Exactly solvable pieces for the mixed-spin (1, 5/2) Heisenberg model on a bond-depleted square lattice, J = (1, 1, 1/3, 1/2)

Spins 1 (A sites) and 5/2 (B and C sites) sit on an infinite square lattice with 1/4 of its bonds removed. Its 2D cell has six sites (A1, A2, B1, B2, C1, C2), and B2(−1,0) is B2 shifted by (−1,0) cells. Each cell's nine bonds form four symmetry classes:
class 1, J₁ = 1: B1–B2, B1–B2(−1,0) (making chains)
class 2, J₂ = 1: A1–C2, A1–C2(−1,0), A2–C1, A2–C1(1,0) (making chains)
class 3, J₃ = 1/3: A1–B1, A2–B2(0,1) (making dimers)
class 4, J₄ = 1/2: A1–A2 (making dimers)
H = Σ J Sᵢ·Sⱼ counts each bond once, with ħ = 1. Bound the ground-state energy per site, e.

Decimal bounds are rounded outwards (lower ones down, upper ones up). Gaps and percentages come from the printed numbers.

Let cₖ be the mean of ⟨S·S⟩ over class k. The classes have 1/3, 2/3, 1/3 and 1/6 bonds per site, so e = (1/3)c₁ + (2/3)c₂ + (1/9)c₃ + (1/12)c₄. An operator inequality on a small piece, averaged over its symmetry copies, constrains c₁, c₂, c₃ and c₄ in any state. Minimizing e under such constraints gives a lower bound. A piece's sites are numbered as listed, and a sum of spins shares its letter with its quantum number.

Single bonds allow −35/4 ≤ c₁ ≤ 25/4 for spins 5/2 and 5/2, −7/2 ≤ c₂, c₃ ≤ 5/2 for spins 1 and 5/2 and −2 ≤ c₄ ≤ 1 for spins 1 and 1, so e ≥ −209/36, with the optimum c = (−35/4, −7/2, −7/2, −2).

Stars.
(a) On the two-arm star {A1, C2, C2(−1,0)}, K = S₂+S₃ and T = S₁+K give S₁·K = (1/2)T(T+1) − (1/2)K(K+1) − 1, with minimum −6 at (K, T) = (5, 4) (next −5 at (4, 3), then −4 at (3, 2)). Its two bonds of class 2 give 2c₂ ≥ −6, which the last optimum's −7 violates.
(b) On the two-arm star {B1, B2, B2(−1,0)}, K = S₂+S₃ and T = S₁+K give S₁·K = (1/2)T(T+1) − (1/2)K(K+1) − 35/8, with minimum −15 at (K, T) = (5, 5/2) (next −25/2 at (4, 3/2), then −23/2 at (5, 7/2)). Its two bonds of class 1 give 2c₁ ≥ −15, which the last optimum's −35/2 violates.
(c) On the three-arm star {A1, A2, C2, C2(−1,0)}, K = S₂+S₃+S₄ and T = S₁+K give S₁·K = (1/2)T(T+1) − (1/2)K(K+1) − 1, with minimum −7 at (K, T) = (6, 5) (next −6 at (5, 4), then −5 at (4, 3)). Its bonds 1–3, 1–4 (class 2) and 1–2 (class 4) give 2c₂ + c₄ ≥ −7, which the last optimum's −9 violates.
(d) On the three-arm star {A1, B1, C2, C2(−1,0)}, K = S₂+S₃+S₄ and T = S₁+K give S₁·K = (1/2)T(T+1) − (1/2)K(K+1) − 1, with minimum −17/2 at (K, T) = (15/2, 13/2) (next −15/2 at (13/2, 11/2), then −13/2 at (11/2, 9/2)). Its bonds 1–3, 1–4 (class 2) and 1–2 (class 3) give 2c₂ + c₃ ≥ −17/2, which the last optimum's −21/2 violates.
By (a), (b), (c) and (d), e = (5/36)(2c₂) + (1/6)(2c₁) + (1/12)(2c₂ + c₄) + (1/9)(2c₂ + c₃) ≥ −5/6 − 5/2 − 7/12 − 17/18 = −175/36, now at c = (−15/2, −3, −5/2, −1).

Trial states give upper bounds.
Put A2, B1 and C2 down and A1, B2 and C1 up in every cell. Then 2 of 2, 4 of 4, 2 of 2 and 1 of 1 bonds are antiparallel, so c = (−25/4, −5/2, −5/2, −1) and e ≤ −37/9 < −4.1111.
On each antiparallel bond of class 1 or 2, with i up and j down, now apply exp(−2iθ SˣᵢSʸⱼ), and write s = sin θ, u = cos θ. These gates commute, and a partner of spin S shortens a site's mean spin by u^(2S). Summing 2S over a site's partners gives m = 10 (A1, A2, B1, B2) and 4 (C1, C2). With g = uᵐ⁻¹, a gated bond's ⟨S·S⟩ is multiplied by gᵢgⱼ + s(gᵢ + gⱼ), and any other's by u^(2S) for each partner that its ends don't share:
  c₁ = −(25/4)u¹⁸ − (25/2)su⁹
  c₂ = −(5/2)u¹² − (5/2)su³ − (5/2)su⁹
  c₃ = −(5/2)u²⁰
  c₄ = −u²⁰
At s = 0.11, c ≈ (−6.9031045, −2.8542666, −2.2134507, −0.8853803) and e ≤ −4.5235.

Each row keeps the pieces above it, except in the last column. Gaps run from the exact fractions above to the −4.5235 of the gated state, relative to its magnitude.
pieces added | inequalities kept for these pieces (the strongest for each left side) | e ≥ | gap | e ≥ from these and single bonds
single bonds | 8 | −5.8056 | 28% | −5.8056
stars | 11 | −4.8612 | 7.5% | −4.8612
Of the inequalities kept in all rows together, seven aren't printed above, as no bound in the table needs them.

So −4.8612 ≤ e ≤ −4.5235. The gated state leaves slack 0.2915 in (a), 1.1938 in (b), 0.4061 in (c) and 0.5780 in (d). Multiplied by 5/36, 1/6, 1/12 and 1/9, that is 12%, 59%, 10% and 19% of the gap of 0.3377. With e ≤ −4.5235, the inequalities above force −7.500 ≤ c₁ ≤ −6.487; −3.000 ≤ c₂ ≤ −2.201; c₃ ≤ 0.539. Separable pairs have c₁ ≥ −25/4, so there are entangled bonds in class 1.

Varying J₂ alone also uses:
  2c₁ + c₃ ≥ −35/2, from equal weights on the three-arm star {B1, A1, B2, B2(−1,0)}
The bound is then a broken line:
J₂ | optimal c | e ≥
0 to 1/4 | (−15/2, −5/2, −5/2, −2) | −53/18 − (5/3)J₂
1/4 to 2 | (−15/2, −3, −5/2, −1) | −103/36 − 2J₂